H at 2 bohr from a metal: a lower bound from the local energy, built term by term

An electron is kept in z > 0 by a hard wall, and is at distance b from a nucleus B of charge 1, fixed on the z axis at z = 2. Its distance from B's mirror image A is a. The medium behind the wall gives each charge an image of −1 times that charge. E is the ground-state energy. In atomic units, without the constant Coulomb energy between A and B,
  H = −∇²/2 + V, with V = 1/a − 1/b − 1/(4z).
A large variational calculation gives E ≈ −0.361225 (computed), and the continuum starts at −0.03125. The task is to prove a lower bound without a basis set.

Use the prolate spheroidal coordinates λ = (a + b)/4 and μ = (a − b)/4, and let p = λ² − μ², so that λ ≥ 1, 0 ≤ μ ≤ 1 and V = −1/(8λμ) − μ/p. The lowest state is unique and has no nodes, so it is a function of λ and μ. With Δ = ∇²,
  |∇λ|² = (λ² − 1)/(4p), |∇μ|² = (1 − μ²)/(4p), ∇λ·∇μ = 0, Δλ = λ/(2p), Δμ = −μ/(2p).

The local energy of φ = exp(−S) is
  W = Hφ/φ = V + ΔS/2 − |∇S|²/2.
For any state ψ of this form, integration by parts gives ⟨ψ|H − W|ψ⟩ = ∫|∇ψ − ψ∇φ/φ|²/2 ≥ 0, so E ≥ inf W (Barta's inequality). Here S must be finite inside the region. It may have cusps, but no kink across a surface, which would add a delta function to W. W is concave in the coefficients of S, so optimizing them is a convex problem with one constraint for each configuration, and only a few constraints are active. Adding a multiple of f to S changes W at the rate Δf/2 − ∇S·∇f. It can raise the best bound by at most its coefficient times the sum of these rates, weighted by the active constraints' Lagrange multipliers. Limits are for ε → 0⁺. Where W diverges, the constraint is that its leading coefficient is not negative, and the rates are those of that coefficient. The rates use the printed coefficients. Multipliers and optimized values are only computed. The multipliers add up to 1, apart from those where W diverges, and negligible ones are left out. “Proved” means that W ≥ the bound, with its denominators cleared, was verified rigorously for all configurations by Bernstein subdivision. Proved bounds are rounded down, and the gaps and their percentages come from the bounds and E as printed.

Start with S = αλ + βμ + γ ln(λμ), for which
  W = −γ(λ² − 1)/(8λ²p) − γ(1 − μ²)/(8μ²p) − 1/(8λμ) + αλ/(4p) − (β + 4)μ/(4p) − (γ/λ + α)²(λ² − 1)/(8p) − (1 − μ²)(γ/μ + β)²/(8p).
With γ = −0.25, β = −1.95 and α = 2.06, E ≥ −0.7 is proved, which leaves a gap of 0.34 to the computed E.
At the optimum, the active constraints are:
  (1) λ = 1/ε + 1, μ = 0.375ε (far away): W → −α²/8 − 8γ²/9 − 8γ/9 − 1/3, multiplier 0.66
  (2) λ = 1, μ = 0.2 (between A and B, 1.6 from B): multiplier 0.34
  (3) λ = 1 + ε, μ = 1 (at B): εW → α/8 − β/8 − 1/2, multiplier 2
Constraint (2) lies on λ = 1, where
  W = −γ/(8μ²) − 1/(8μ) + α/(4(1 − μ²)) − (β + 4)μ/(4(1 − μ²)) − (γ/μ + β)²/8.

Each new term comes from a scan of simple ones, with constants sized from the variational wave function. Every candidate in turn is added, with all the coefficients roughly optimized, and one is picked by how much of the gap it closes, with a penalty for a long Δf. The other candidates shown are sampled afterwards, favouring those that gain, but leaving out any that beat it or nearly tie. Pairs of the candidates shown are tried too, though some may be skipped. A pair is kept only if it looks clearly better than those tried that include the term picked and have no tiny coefficient. The search also tries dropping a term that it added earlier, or changing any constant in it. These tries are reported only when they are adopted.

Round 1. About 60 candidates are tried for a term δf, including these:
  f = μ⁴, Δf = (3μ² − 5μ⁴)/p.
  f = ln(2 − μ²), Δf = (2(3μ² − 1)/(2 − μ²) + 4(μ⁴ − μ²)/(2 − μ²)²)/(4p).
  f = ln(2 + λ − μ), Δf = (2(λ + μ)/(2 + λ − μ) + (μ² − λ²)/(2 + λ − μ)²)/(4p).
  f = 1/(3 + μ), Δf = (2μ/(3 + μ)² + 2(1 − μ²)/(3 + μ)³)/(4p).
  f = ln(1 + λ + μ), Δf = (2(λ − μ)/(1 + λ + μ) + (μ² − λ²)/(1 + λ + μ)²)/(4p).
  f = μ/λ², Δf = −3μ/(2λ⁴p).
  f = ln(1.5 − μ²), Δf = (2(3μ² − 1)/(1.5 − μ²) + 4(μ⁴ − μ²)/(1.5 − μ²)²)/(4p).
With all the coefficients optimized again:
  f | rates at (1), (2), (3) | weighted sum | best δ | bound
  μ⁴ | 0, 0.084, −0.5 | −0.97 | −0.081 | −0.64
  ln(2 − μ²) | 0, −0.29, 0.25 | 0.40 | 0.21 | −0.64
  ln(2 + λ − μ) | 0, −0.19, 0.13 | 0.20 | 1.9 | −0.43
  1/(3 + μ) | 0, −0.065, 0.0078 | −0.0065 | −14 | −0.62
  ln(1 + λ + μ) | 0, 0.43, 0 | 0.15 | 0.96 | −0.60
  μ/λ² | 0, 0.64, −0.38 | −0.54 | −0.38 | −0.57
  ln(1.5 − μ²) | 0, −0.39, 0.5 | 0.87 | 0.11 | −0.64
Keep ln(2 + λ − μ), so that S = αλ + βμ + γ ln(λμ) + δ ln(2 + λ − μ).
With δ = 2, γ = −0.4, β = −0.64 and α = 1.45, E ≥ −0.432 is proved, which leaves a gap of 0.071.
At the optimum, the active constraints are:
  (1) λ = 1.33, μ = 1 (on the axis, 0.66 from B): multiplier 0.59
  (2) λ = 1, μ = 0.28 (between A and B, 1.4 from B): multiplier 0.3
  (3) λ = 5, μ = 0.09 (9.8 from B): multiplier 0.11
Constraint (1) lies on μ = 1, where
  W = −γ/(8λ²) − 1/(8λ) + δ/(4(1 + λ)(λ² − 1)) + δλ/(4(1 + λ)(λ² − 1)) − δ/(8(1 + λ)²) − (β + 4)/(4(λ² − 1)) + αλ/(4(λ² − 1)) − (γ/λ + α + δ/(1 + λ))²/8.

Round 2. About 50 candidates are tried for a term ηf, including these:
  f = λ/(0.5 + λ), Δf = (2 + λ)/((1 + 2λ)³(λ² − μ²)).
  f = λ/(5 + λ), Δf = (2λ/(5 + λ) + 2(1 − 2λ²)/(5 + λ)² + 2(λ³ − λ)/(5 + λ)³)/(4p).
  f = μ²/λ, Δf = (1/λ − μ²/λ³ − 3μ²/λ)/(2p).
  f = λμ², Δf = (λ − 2λμ²)/(2p).
With all the coefficients optimized again:
  f | rates at (1), (2), (3) | weighted sum | best η | bound
  λ/(0.5 + λ) | −0.0308, 0.0603, −0.00648 | −0.00079 | no gain (meaning under about 1% of what is left to gain)
  λ/(5 + λ) | −0.0136, 0.0377, −0.0186 | 0.0012 | no gain
  μ²/λ | −0.34, 0.58, 0.0040 | −0.026 | −0.11 | −0.429
  λμ² | −0.93, 0.62, 0.094 | −0.35 | −0.19 | −0.397
Keep λμ², so that S = αλ + βμ + γ ln(λμ) + δ ln(2 + λ − μ) + ηλμ².
With η = −0.2, δ = 3.6, γ = −0.74, β = 0.7 and α = 1.212, E ≥ −0.398 is proved, which leaves a gap of 0.037.
At the optimum, the active constraints are:
  (1) λ = 1.48, μ = 0.92 (1.1 from B): multiplier 0.57
  (2) λ = 1, μ = 0.72 (between A and B, 0.56 from B): multiplier 0.27
  (3) λ = 3.67, μ = 0.12 (7.1 from B): multiplier 0.16

Round 3. Try other constants in the term ln(2 + λ − μ), written as ln(k + λ − μ):
  k = 0.3: −0.480
  k = 1: −0.420
  k = 5: −0.389
Keep k = 5, so that S = αλ + βμ + γ ln(λμ) + δ ln(5 + λ − μ) + ηλμ².
With η = −0.2, δ = 14, γ = −0.74, β = 1.8 and α = 0.11, E ≥ −0.39 is proved, which leaves a gap of 0.029.
At the optimum, the active constraints are:
  (1) λ = 1.68, μ = 0.89 (1.6 from B): multiplier 0.65
  (2) λ = 1, μ = 0.78 (between A and B, 0.44 from B): multiplier 0.25
  (3) λ = 2.21, μ = 0.18 (4.1 from B): multiplier 0.08
  (4) λ = 1, μ = 0.27 (between A and B, 1.5 from B): multiplier 0.02

Round 4. About 50 candidates are tried for a term ζf, including these:
  f = ln(1 + λ + μ).
  f = μ⁵, Δf = 5(2μ³ − 3μ⁵)/(2p).
  f = ln(2 − μ²).
  f = μ³, Δf = 3(μ − 2μ³)/(2p).
With all the coefficients optimized again:
  f | rates at (1), (2), (3), (4) | weighted sum | best ζ | bound
  ln(1 + λ + μ) | −0.0891, 0.227, −0.0183, 0.447 | 0.0063 | 0.43 | −0.3878
  μ⁵ | 0.0011, 1.3, 0.0040, 0.070 | 0.33 | 0.038 | −0.3792
  ln(2 − μ²) | 0.035, −0.38, −0.065, −0.36 | −0.085 | −0.13 | −0.3804
  μ³ | −0.068, 0.65, 0.048, 0.38 | 0.13 | 0.10 | −0.3820
Keep μ⁵, so that S = αλ + βμ + γ ln(λμ) + δ ln(5 + λ − μ) + ηλμ² + ζμ⁵.
With ζ = 0.04, η = −0.3, δ = 17, γ = −0.83, β = 2.563 and α = −0.337, E ≥ −0.3799 is proved, which leaves a gap of 0.019.
At the optimum, the active constraints are:
  (1) λ = 1.6, μ = 0.82 (1.6 from B): multiplier 0.796
  (2) λ = 1, μ = 0.71 (between A and B, 0.58 from B): multiplier 0.13
  (3) λ = 1, μ = 0.28 (between A and B, 1.4 from B): multiplier 0.07
  (4) λ = 1.5, μ = 1 (on the axis, 1.0 from B): multiplier 0.004
  (5) λ = 1 + ε, μ = 1 (at B): εW → α/8 − β/8 + δ/20 − 5ζ/8 − η/8 − 1/2, multiplier 0.48

Round 5. About 40 candidates are tried for a term κf, including these:
  f = ln(λ), Δf = (1/λ² + 1)/(4p).
  f = μ/λ².
  f = 1/(0.2 + λ − μ), Δf = −25/(2(1 + 5λ − 5μ)³(λ − μ)).
  f = ln(0.5 + λ² − μ²), Δf = (4(λ² − μ² − λ⁴ + μ⁴)/(0.5 + λ² − μ²)² − 2(2 − 3λ² − 3μ²)/(0.5 + λ² − μ²))/(4p).
Two more from the sample are left out, because their weighted sums of rates are unreliable.
With all the coefficients optimized again:
  f | rates at (1), (2), (3), (4), (5) | weighted sum | best κ | bound
  ln(λ) | −0.151, 0.504, 0.271, −0.172, 0.125 | 0.024 | 0.13 | −0.3777
  μ/λ² | 0.14, −0.53, 0.66, 0.16, −0.38 | −0.093 | −0.044 | −0.3764
  1/(0.2 + λ − μ) | 0.43, 0.82, 0.96, 0.68, −6.3 | −2.5 | −0.00098 | −0.3779
  ln(0.5 + λ² − μ²) | −0.35, 0.24, −0.13, −0.30, 1 | 0.22 | 0.0076 | −0.3783
Keep μ/λ², so that S = αλ + βμ + γ ln(λμ) + δ ln(5 + λ − μ) + ηλμ² + ζμ⁵ + κμ/λ².
With κ = −0.04, ζ = 0.037, η = −0.31, δ = 15.7, γ = −0.82, β = 2.37 and α = −0.15, E ≥ −0.3769 is proved, which leaves a gap of 0.016.
At the optimum, the active constraints are:
  (1) λ = 1.52, μ = 0.8 (1.4 from B): multiplier 0.6
  (2) λ = 1, μ = 0.75 (between A and B, 0.50 from B): multiplier 0.13
  (3) λ = 1.22, μ = 1 (on the axis, 0.44 from B): multiplier 0.13
  (4) λ = 2.21, μ = 0.18 (4.1 from B): multiplier 0.1
  (5) λ = 1, μ = 0.25 (between A and B, 1.5 from B): multiplier 0.04

Round 6. About 35 candidates are tried for a term νf, including these:
  f = 1/(1 + λ − μ), Δf = −1/(2(1 + λ − μ)³(λ − μ)).
  f = λμ/(1 + λμ), Δf = −1/(2(1 + λμ)³).
  f = λ², Δf = (3λ² − 1)/(2p). It makes ε²W → −ν²/2 at λ = 1/ε + 1, μ = 1, so ν = 0.
  f = μ²/(5 + λ), Δf = (2(1 − 3μ²)/(5 + λ) − 2λμ²/(5 + λ)² + 2μ²(λ² − 1)/(5 + λ)³)/(4p).
With all the coefficients optimized again:
  f | rates at (1), (2), (3), (4), (5) | weighted sum | best ν | bound
  1/(1 + λ − μ) | 0.094, −0.17, −0.30, 0.058, 0.25 | 0.011 | no gain
  λμ/(1 + λμ) | −0.048, 0.13, −0.12, 0.14, 0.49 | 0.0061 | 1.3 | −0.3738
  μ²/(5 + λ) | 0.0091, 0.061, −0.17, 0.018, 0.12 | −0.0021 | −0.20 | −0.3762
Keep λμ/(1 + λμ), so that S = αλ + βμ + γ ln(λμ) + δ ln(5 + λ − μ) + ηλμ² + ζμ⁵ + κμ/λ² + νλμ/(1 + λμ).
With ν = 1.3, κ = −0.06, ζ = 0.022, η = −0.22, δ = 11.2, γ = −1, β = 1.23 and α = 0.486, E ≥ −0.3741 is proved, which leaves a gap of 0.013.

So far, S = 0.486λ + 1.23μ − ln(λμ) + 11.2 ln(5 + λ − μ) − 0.22λμ² + 0.022μ⁵ − 0.06μ/λ² + 1.3λμ/(1 + λμ)
gives E ≥ −0.3741. The gap is 3.8% of the first one, and 3.9% of the binding energy. Optimized, all the terms give −0.3738, and leaving out one that was added earlier would give:
  without ln(5 + λ − μ): −0.430
  without λμ²: −0.384
  without μ⁵: −0.3773
  without μ/λ²: −0.3772

The search went further. Those steps are left out, as each gained little or was not proved, but they did lead to a better bound. The best one proved is E ≥ −0.3727, which leaves a gap of 0.011, and comes from
  S = 0.356λ + 1.044μ − 0.997 ln(λμ) + 11.3 ln(5 + λ − μ) − 0.17λμ² + 0.02μ⁵ − 0.04μ/λ² + 1.2λμ/(1 + λμ) − 1/(1 + λ + μ).